Frustrating spins 1 on an 8-site fragment of the face-centred cubic lattice

All 8 sites have spin s = 1. H = Σ J Sᵢ·Sⱼ over 11 bonds:
J = 1 on 1–3, 2–5, 3–4, 3–6, 5–6, 5–8, 6–7, 7–8
J = x on 1–4, 5–7, 6–8
As x rises from 0, bound the first point x* at which the ground state's total spin changes.

Bounds are rounded outwards (lower ones down, upper ones up), and the intercepts and slopes of the states' lines are rounded up. Percentages come from the printed bounds.

Write H = A + xB. For x ≤ 0, Lieb–Mattis applies to the sublattices {1,2,4,6,8} and {3,5,7}, of spins 5×1 = 5 and 3×1 = 3, so S = 2. Let E be the lowest energy with S = 2, and F that of the other 8 sectors. Certified diagonalization (<0.1 s) gives, at x = 0:
S | multiplets | energy ≥ | slope ⟨B⟩ ≤
0 | 91 | −9.675 | 2.843
1 | 232 | −10.155 | 2.844
2 | 280 | −10.593 | 2.895
3 | 238 | −9.236 | 2.782
4 | 154 | −7.160 | 2.755
5 | 76 | −4.441 | 2.773
The 3 sectors left out have energy ≥ −1.087.

Split B into solvable pieces:
  S₁·S₄ ≥ −1×(1 + 1) = −2
  S₅·S₇ ≥ −1×(1 + 1) = −2
  S₆·S₈ ≥ −1×(1 + 1) = −2
So B ≥ −2 − 2 − 2 = −6. By Weyl, F ≥ −10.155 − 6x while E's state at x = 0 gives E ≤ −10.592 + 2.895x, so x* ≥ 0.437/8.895 ≥ 0.0491.

E and F are concave, so they lie above their chords and below their states' lines ⟨A⟩ + x⟨B⟩. The spin holds while one of E's lines is under F's chords, and has changed once one of F's lines is under E's chords. A coarse scan first finds the spin changed at x = 1, so start there.
x = 1: E ≥ −8.166 with line −4.974 − 3.191x, and F ≥ −8.831 (S = 1) with line −7.83 − 0.999x.
  −10.592 + 2.895x minus F's chord is −0.437 at 0 and 1.134 at 1, so x* ≥ 1×0.437/1.571 ≥ 0.27.
  −7.83 − 0.999x minus E's chord is 2.763 at 0 and −0.663 at 1, so x* ≤ 1×2.763/3.426 ≤ 0.81.
x = 0.5: E ≥ −9.163 with line −10.568 + 2.813x, and F ≥ −9.138 (S = 1) with line −9.528 + 0.782x.
  [0, 0.5] is safe: at worst, at 0.5, −9.161 < −9.138.
  −10.568 + 2.813x minus F's chord is −0.0235 at 0.5 and 1.076 at 1, so x* ≥ 0.5 + 0.5×0.0235/1.0995 ≥ 0.510.
  −9.528 + 0.782x minus E's chord is 0.026 at 0.5 and −0.58 at 1, so x* ≤ 0.5 + 0.5×0.026/0.606 ≤ 0.522.
x = 0.53: E ≥ −9.0782 with line −10.5646 + 2.8049x, and F ≥ −9.1138 (S = 1) with line −9.5231 + 0.7724x.
  −10.5646 + 2.8049x minus F's chord is −0.02415 at 0.5 and 0.035797 at 0.53, so x* ≥ 0.5 + 0.03×0.02415/0.059947 ≥ 0.5120.
  −9.5231 + 0.7724x minus E's chord is 0.0261 at 0.5 and −0.035528 at 0.53, so x* ≤ 0.5 + 0.03×0.0261/0.061628 ≤ 0.5128.

So 0.5120 ≤ x* ≤ 0.5128. The width is 0.16% of the lower end, and Weyl's bound reached 9.6% of that end. To first order in x, S = 1 would cross at (−10.155 + 10.593)/(2.895 − 2.844) ≈ 8.59. Classical spins start to cant near 0.500. Further diagonalization finds a ground state with S = 1 at x = 0.514, 1 and 1.5; S = 0 at x = 2, 3, 5 and 10.